Self-gravitating matter in 3D: 14 fermions (13 up, 1 down)

In the 3D continuum, with ħ = G = m = 1, 14 fermions (13 up, 1 down) have H = Σ pᵢ²/2 − Σ 1/rᵢⱼ, with 91 pairs. Bound the lowest energy E at zero total momentum.

Final and intermediate bounds are rounded outwards (lower ones down, upper ones up). Gaps come from the printed bounds.

1. Pairs. Since Σ pᵢ² = Σ (pᵢ − pⱼ)²/14, H is 1/7 of a sum over pairs of −∇² − 7/r, whose lowest even and odd levels are −49/4 and −49/16. Ignoring the Pauli principle, E ≥ −13·(49/4) = −159.25.
The swaps of internal states sum to at least the total content (column − row) of the Young diagram with rows 13, 1, which is 78 − 1 = 77. So on average at least 84 pairs are odd in space, and E ≥ −(1/7)(7·(49/4) + 84·(49/16)) = −49.

2. Each particle as a nucleus. Following Lévy-Leblond, H = Σᵢ Σⱼ (pⱼ²/26 − 1/(2rᵢⱼ)) over j ≠ i. For each i the other 13 are independent fermions with levels −13/(8n²), where n = 1, 2, 3, … has 1, 4, 9, … orbitals.
For 13 choices of i they fill the shells as 2, 4, 7, and Σ 1/n² = 2 + 4/4 + 7/9 = 34/9.
For one choice of i they fill the shells as 1, 4, 8, and Σ 1/n² = 1 + 4/4 + 8/9 = 26/9.
So E ≥ −(13/8)·(13·(34/9) + 26/9) = −84.5.

3. A determinant. Fill the unit oscillator's orbitals, labelled by Cartesian quanta: (0,0,0) (1,0,0) (0,1,0) (0,0,1) (2,0,0) (1,1,0) (1,0,1) (0,2,0) (0,1,1) (0,0,2) (3,0,0) (0,3,0) (0,0,3) for spin up; (0,0,0) for spin down. The pair distribution follows from the form factors ⟨a|e^(ik·r)|b⟩, quoted without e^(−x/2), where x = k²/2. Each mode contributes the Laguerre polynomial Lₙ(y) on the diagonal, and the squared modulus (m!/n!)y^(n−m)[Lₘ^(n−m)(y)]² between m < n quanta, with y half the square of that component of k.
Averaged over directions, the square of the diagonal form factors' sum is 196 − 224x + 103.2x² − 24.4x³ + 111x⁴/35 − 17x⁵/77 + 241x⁶/36036.
Exchange removes the sum of all squared moduli, 13 + 6.8x² − 62x³/35 + 13x⁴/21 − 5x⁵/77 + 241x⁶/36036 (spin up) and 1 (spin down).
Halving the rest, Σ⟨e^(ik·rᵢⱼ)⟩ = (91 − 112x + 48.2x² − 396x³/35 + 134x⁴/105 − 6x⁵/77)e^(−x). By Fourier transformation, xʲe^(−x) adds to ⟨rˢ⟩ the Gaussian's value times (−s/2)(1 − s/2)…(j − 1 − s/2).
In Σ⟨1/rᵢⱼ⟩ the powers of x count as 1, 1/2, 3/4, 15/8, … times √(2/π), which gives (91 − 56 + 36.15 − 297/14 + 67/8 − 405/176)·√(2/π) ≥ 44.689.
No particle can lose a quantum, so the centre of mass is in its ground state, and the relative motion has the oscillator energy 24 + 39/2 = 87/2, half of it kinetic.
The best dilation gives E ≤ −44.689²/87 ≤ −22.95. Jensen's inequality with Σ⟨rᵢⱼ²⟩ = 609 would have given only −91³/(609·87) ≤ −14.22.

Result: −49 ≤ E ≤ −22.95. Relative to the trial state's total binding, 22.95, the gaps are 594% (pairs), 114% (even and odd pairs) and 268% (Lévy-Leblond). As bosons in one Gaussian, the 14 would reach −(91·√(2/π))²/39 ≤ −135.17, so the Pauli principle costs at least 86.17.

Second case. With ħ = G = m = 1, 14 fermions (12 up, 2 down) have H = Σ pᵢ²/2 − Σ 1/rᵢⱼ, with 91 pairs.

1. Pairs. Since Σ pᵢ² = Σ (pᵢ − pⱼ)²/14, H is 1/7 of a sum over pairs of −∇² − 7/r, whose lowest even and odd levels are −49/4 and −49/16. Ignoring the Pauli principle, E ≥ −13·(49/4) = −159.25.
The swaps of internal states sum to at least the total content (column − row) of the Young diagram with rows 12, 2, which is 66 − 1 = 65. So on average at least 78 pairs are odd in space, and E ≥ −(1/7)(13·(49/4) + 78·(49/16)) = −455/8 ≥ −56.88.

2. Each particle as a nucleus. Following Lévy-Leblond, H = Σᵢ Σⱼ (pⱼ²/26 − 1/(2rᵢⱼ)) over j ≠ i. For each i the other 13 are independent fermions with levels −13/(8n²), where n = 1, 2, 3, … has 1, 4, 9, … orbitals.
For twelve choices of i they fill the shells as 2, 5, 6, and Σ 1/n² = 2 + 5/4 + 6/9 = 47/12.
For two choices of i they fill the shells as 2, 4, 7, and Σ 1/n² = 2 + 4/4 + 7/9 = 34/9.
So E ≥ −(13/8)·(12·(47/12) + 2·(34/9)) = −6383/72 ≥ −88.66.

3. A determinant. Fill the unit oscillator's orbitals, labelled by Cartesian quanta: (0,0,0) (1,0,0) (0,1,0) (0,0,1) (2,0,0) (1,1,0) (1,0,1) (0,2,0) (0,1,1) (0,0,2) (3,0,0) (0,3,0) for spin up; (0,0,0) (1,0,0) for spin down.
Averaged over directions, the square of the diagonal form factors' sum is 196 − 616x/3 + 1286x²/15 − 274x³/15 + 1637x⁴/756 − x⁵/7 + 118x⁶/27027.
Exchange removes the sum of all squared moduli, 12 + 6.2x² − 53x³/35 + 125x⁴/252 − 10x⁵/231 + 118x⁶/27027 (spin up) and 2 + x²/5 (spin down).
Halving the rest, Σ⟨e^(ik·rᵢⱼ)⟩ = (91 − 308x/3 + 119x²/3 − 1759x³/210 + 631x⁴/756 − 23x⁵/462)e^(−x).
In Σ⟨1/rᵢⱼ⟩ the powers of x count as 1, 1/2, 3/4, 15/8, … times √(2/π), which gives (91 − 154/3 + 119/4 − 1759/112 + 3155/576 − 1035/704)·√(2/π) ≥ 46.052.
No particle can lose a quantum, so the centre of mass is in its ground state, and the relative motion has the oscillator energy 22 + 39/2 = 83/2, half of it kinetic.
The best dilation gives E ≤ −46.052²/83 ≤ −25.55. Jensen's inequality with Σ⟨rᵢⱼ²⟩ = 581 would have given only −91³/(581·83) ≤ −15.62.

Result: −56.88 ≤ E ≤ −25.55. Relative to the trial state's total binding, 25.55, the gaps are 523% (pairs), 123% (even and odd pairs) and 247% (Lévy-Leblond). As bosons in one Gaussian, the 14 would reach −(91·√(2/π))²/39 ≤ −135.17, so the Pauli principle costs at least 78.29.